10 repelling beads joined by 11 springs

Classical beads a to j move in a plane. Each of the springs ab, bc, bf, bj, cd, ce, cf, ef, eh, ei, fg has the energy r²/2, and each of the 45 pairs of beads adds −ln r, r being their distance. Springs can cross. Enclose the lowest energy E₀.

Bounds are rounded outwards (lower ones down, upper ones up), the best c down, and energies in other dimensions up. Unless stated otherwise, gaps come from the printed bounds.

For any w > 0, −ln r ≥ m(w) − wr²/2 with m = (1 + ln w)/2, and equality at w = 1/r². Giving each pair a weight w leaves Σ m(w) plus a quadratic form in the positions, with the matrix Ω = L − L(w), where L is the springs' graph Laplacian and L(w) that of the weights. So Ω ⪰ 0 proves E₀ ≥ Σ m(w).

Equal weights. The degrees are 1, 4, 4, 1, 4, 4, 1, 1, 1, 1, and det(λ − L) = λ(λ − 1)²(λ² − 5λ + 2)(λ² − 6λ + 4)(λ³ − 9λ² + 20λ − 10). Its lowest nonzero root, 0.4384, must cover the eigenvalue 10w of L(w), so w = 0.04384 and E₀ ≥ −47.87.

Paths. There are 11, 17, 13, 4 pairs at graph distances D = 1, 2, 3, 4. Try w = c/D². By Cauchy–Schwarz a pair's r² is at most D times the sum of r² along a shortest path, so it loads each spring there by c/D, shared equally among such paths. The loads, divided by c, are
bc bf ce ef: 1 + (7/2)/2 + 4/3 + 2/4 = 4.5833
cd fg: 1 + 3/2 + 5/3 = 4.1667
ab bj eh ei: 1 + 3/2 + 3/3 + 2/4 = 4
cf: 1 + 2/2 + 1/3 = 2.3333
Loads up to 1 keep Ω ⪰ 0, so c ≈ 0.2182. The unrounded c gives m ≈ −0.2612, −0.9544, −1.3598, −1.6475 and E₀ ≥ −43.37. Testing Ω directly allows c = 0.2656, for −38.95.

Free weights. E is convex in the Gram matrix of the beads, so its minimum in 9 dimensions is easy to find, and its unrounded distances give the best w, here rounded down.
pairs | D | r | w | m | r in 2D
ab bj eh ei | 1 | 1.961 | 0.259 | −0.1755 | 1.96
bc bf ce ef | 1 | 2.239 | 0.199 | −0.3072 | 2.25
cd fg | 1 | 1.935 | 0.267 | −0.1603 | 1.92
cf | 1 | 1.439 | 0.483 | 0.1361 | 1.42
ac af ch ci cj fh fi fj | 2 | 3.990 | 0.0628 | −0.8839 | 3.84–4.19
aj hi | 2 | 2.076 | 0.231 | −0.2327 | 1.95
bd bg de eg | 2 | 3.397 | 0.0866 | −0.7232 | 3.39
be | 2 | 4.241 | 0.0555 | −0.9457 | 4.28
cg df | 2 | 3.373 | 0.0878 | −0.7163 | 3.34
ad ag dh di dj gh gi gj | 3 | 4.738 | 0.0445 | −1.0561 | 4.18–5.26
ae bh bi ej | 3 | 5.996 | 0.0278 | −1.2914 | 6.05
dg | 3 | 5.308 | 0.0354 | −1.1705 | 5.26
ah ai hj ij | 4 | 7.710 | 0.0168 | −1.5432 | 7.67–7.91
Ω has the diagonal 0.234, 2.8, 2.513, 0.259, 2.8, 2.513, 0.259, 0.234, 0.234, 0.234, and exact elimination finds only the positive pivots 0.234, 0.453, 1.70, 0.02, 1.39, 0.05, 0.001, 0.002, 0.0005. So E₀ ≥ −35.89. Weights of 14 digits (<0.01 s) give −35.86, and with the best of 150 descents in 2D,
−35.86 ≤ E₀ ≤ −35.71.

Relative to the spring energy, which the virial theorem fixes at 22.5, the gap is 54% with equal weights, 34% with paths, 14% with the best c and 0.67% with free weights. The relaxed optimum spans 4 dimensions (numerically), with Σx² = 66.3, 15.1, 2.16, 2.16 along its principal axes. The trial has Σx² = 68.0, 18.6. Of the gap, from unrounded values, 0.2% is the quadratic form Ω, and the tangents lose 99.8%, led by the rows of ad (80.4%), ac (11.5%) and aj (5.8%). The best energies found in 1D (−30.23) and in 3D (−35.84) obey the same bound.